The saturation field of the spin-1 Heisenberg comb with single-ion anisotropy

Each cell n ∈ ℤ has spins aₙ and bₙ of length 1 (ħ = 1), and

H = H₀ − h Sᶻ_total, with H₀ = Σₙ [aₙ·aₙ₊₁ + aₙ·bₙ + (aᶻₙ)² + (bᶻₙ)²].

Bracket h_sat, the least h at which the polarized state is a ground state.

Upper bounds are rounded up.

The polarized state has ⟨H₀⟩ = 4 per cell. A magnon (one spin lowered by a step) of momentum k costs an eigenvalue of h + T, where the Hermitian matrix T has

T_aa = −4 + 2 cos k, T_bb = −2, T_ab = 1.

With u = cos k, det(h + T) = h² + 2uh − 6h − 4u + 7. This is (h − 3)(h − 1) at k = 0 and h² − 8h + 11 at k = π. Over all k, the largest root in h occurs at k = π. Below it a magnon lowers the energy, so h_sat ≥ h₁ = 4 + √5 ≈ 6.236068.

For each spin let ν = s − Sᶻ and β = S⁺/√(2s). Then, summing the quadratic form over sites, H = const + β†(h + T)β + V, with

V = Σₙ [ν(aₙ)ν(aₙ₊₁) + ν(aₙ)ν(bₙ) + (h − 2) ν(aₙ)(ν(aₙ) − 1)/2 + h ν(bₙ)(ν(bₙ) − 1)/2].

Every part is nonnegative at h₁, so h_sat = h₁ exactly.

For comparison, H is the sum of the translates of

K = a₁·a₂ + a₁·b₁ + (1/2) [(aᶻ₁)² + (aᶻ₂)²] + (bᶻ₁)² − h[(1/2) (aᶻ₁ + aᶻ₂) + bᶻ₁],

whose polarized state lies below all its states with 1, 2, 3 and 4 magnons beyond h ≈ 6.562, 5.049, 3.297 and 2.131 respectively (no larger number needs more than the highest of these), so h_sat ≤ 6.562. Adding to K the best terms that cancel between translates gives 6.23607.

With coupling g on (aᶻₙ)² + (bᶻₙ)², the cluster b₁…b₃ confirms each h₁ as h_sat to 0.00001:

g | h₁ | reached at
−1 | 2 + √5 ≈ 4.2361 | k = π
0.25 | (13 + 4√5)/4 ≈ 5.4861 | k = π
0.5 | (7 + 2√5)/2 ≈ 5.7361 | k = π
1.5 | (9 + 2√5)/2 ≈ 6.7361 | k = π
2 | 5 + √5 ≈ 7.2361 | k = π
3 | 6 + √5 ≈ 8.2361 | k = π